Quantum bond vibrations in a C₂₅H₁₅ skeleton with six six-membered rings

In a Su–Schrieffer–Heeger model without Coulomb terms, 25 π electrons in all, each of spin ½, move on 25 carbon atoms, bonded along 1–2–3–4–5–6–1, 4–10–11–12–13–14–15–16–17–8–9–10, 5–7–8, 9–14, 15–21–22–23–24–25–20–21, 16–18–19–20. The one-electron matrix h has −t on each of the 30 bonds, and each t is the coordinate of its own untruncated oscillator, with the potential (t − 1)²/κ and the quantum ω. In units of an unstrained bond's hopping, κ = 0.4 and ω = 0.1. Enclose the ground energy E, counted from the free oscillators' zero-point energy.

Bounds are rounded outwards (lower ones down, upper ones up), and both terms of a bond's energy are rounded so as to lower it. The tables' gaps come from the printed numbers.

At t = 1, det(x + h) = x(x²⁴ − 30x²² + 390x²⁰ − 2901x¹⁸ + 13734x¹⁶ − 43539x¹⁴ + 94635x¹² − 141855x¹⁰ + 145225x⁸ − 98762x⁶ + 42218x⁴ − 10153x² + 1036). The occupied Hückel levels are −2.592, −2.334, −2.017, −1.822, −1.590, −1.458, −1.233, −1.179, −1.104, −0.866, −0.733, −0.613, 0, the last singly, which give −35.082. A Lewis structure that doubles 1–6, 3–4, 5–7, 8–17, 9–14, 10–11, 12–13, 15–16, 18–19, 20–25, 21–22, 23–24, at t = 1.4, gives E ≤ −12·2.4 = −28.8.

At any geometry the electrons' energy is at least −tr|X|, with X = h − μ, and tr|X| ≤ tr(A + XA⁻¹X)/2 for every matrix A > 0. That is quadratic in the t's, so H lies above a set of softened harmonic oscillators. For μ = 0 and a diagonal A, each atom adds −A/2. A bond gains −ct², with c the mean of 1/A on its two atoms, and its ground energy is −c/(1 − κc) + (ω/2)(√(1 − κc) − 1).
A = 2, as in McClelland's bound, gives E ≥ −25·1 − 30(0.625 + 0.0053) = −43.909. Better, take A = 1.8 on the 15 atoms with two bonds and 2.2 on the ten atoms with three bonds:
nine bonds of type 2–2: c = 5/9, 1 − κc = 7/9, energy −0.7143 − 0.006
twelve bonds of type 2–3: c = 50/99, 1 − κc = 79/99, energy −0.633 − 0.0054
nine bonds of type 3–3: c = 5/11, 1 − κc = 9/11, energy −0.5556 − 0.0048
So E ≥ −(15·1.8 + 10·2.2)/2 − 9·0.7203 − 12·0.6384 − 9·0.5604 = −43.6871.

From above, relaxing the bonds to t = 1 + κp, with p the bond order, moves the levels to −3.16, −2.86, −2.50, −2.26, −1.98, −1.81, −1.53, −1.45, −1.36, −1.07, −0.94, −0.80, 0, at an elastic cost of 4.187. From the unrounded levels, that determinant gives E ≤ −39.263, and mixing in states with one phonon and one electron–hole pair gives E ≤ −39.328 (30 ms). The tables give upper minus lower bound relative to the upper bound's gain over Hückel, here 4.246. The choice A = |X|, with μ at the Fermi level, makes the inequality exact at one geometry, but here μ lies on the half-filled level, so |X| is singular. The first two rows are worked above, and the last bound is a separate certificate with a full matrix A.
A | E ≥ | gap
a number | −43.909 | 108%
by number of bonds | −43.6871 | 103%
optimized (8 ms) | −39.634 | 7.2%

The optimized A leaves frequencies of 0.55 to 0.90 times ω. Against the determinant it loses 0.371, 25% of that in the potential's minimum and 75% in zero-point energy, while the phonon admixture gains 0.065. Uncertified:
bonds | relaxed t | mean t in the lower bound
1–2, 3–4, 10–11, 16–17, 23–24 | 1.24 | 1.24
1–6, 22–23 | 1.29 | 1.29
2–3 | 1.28 | 1.28
4–5 | 1.21 | 1.21
4–10 | 1.17 | 1.17
5–6, 9–10, 9–14, 15–16 | 1.22 | 1.22
5–7 | 1.23 | 1.22
7–8, 8–17, 13–14, 20–25, 21–22 | 1.23 | 1.23
8–9, 14–15, 16–18 | 1.19 | 1.19
11–12 | 1.26 | 1.26
12–13 | 1.27 | 1.27
15–21, 19–20 | 1.20 | 1.20
18–19 | 1.32 | 1.31
20–21 | 1.22 | 1.21
24–25 | 1.29 | 1.28

one change | range of relaxed t | E ≥, optimized A | E ≤ | gap
ω = 0.03 | as above | −39.425 | −39.284 | 3.4%
ω = 0.3 | as above | −40.145 | −39.437 | 16%
ω = 0.5 | as above | −40.613 | −39.528 | 24%
ω = 1 | as above | −41.705 | −39.705 | 43%
κ = 0.1 | 1.04 to 1.08 | −36.260 | −36.145 | 11%
κ = 0.2 | 1.09 to 1.16 | −37.393 | −37.207 | 8.8%
κ = 0.3 | 1.13 to 1.24 | −38.516 | −38.268 | 7.8%
κ = 1.2 | 1.49 to 2.00 | −48.510 | −47.799 | 5.6%
κ = 1.5 | 1.61 to 2.27 | −51.839 | −50.978 | 5.4%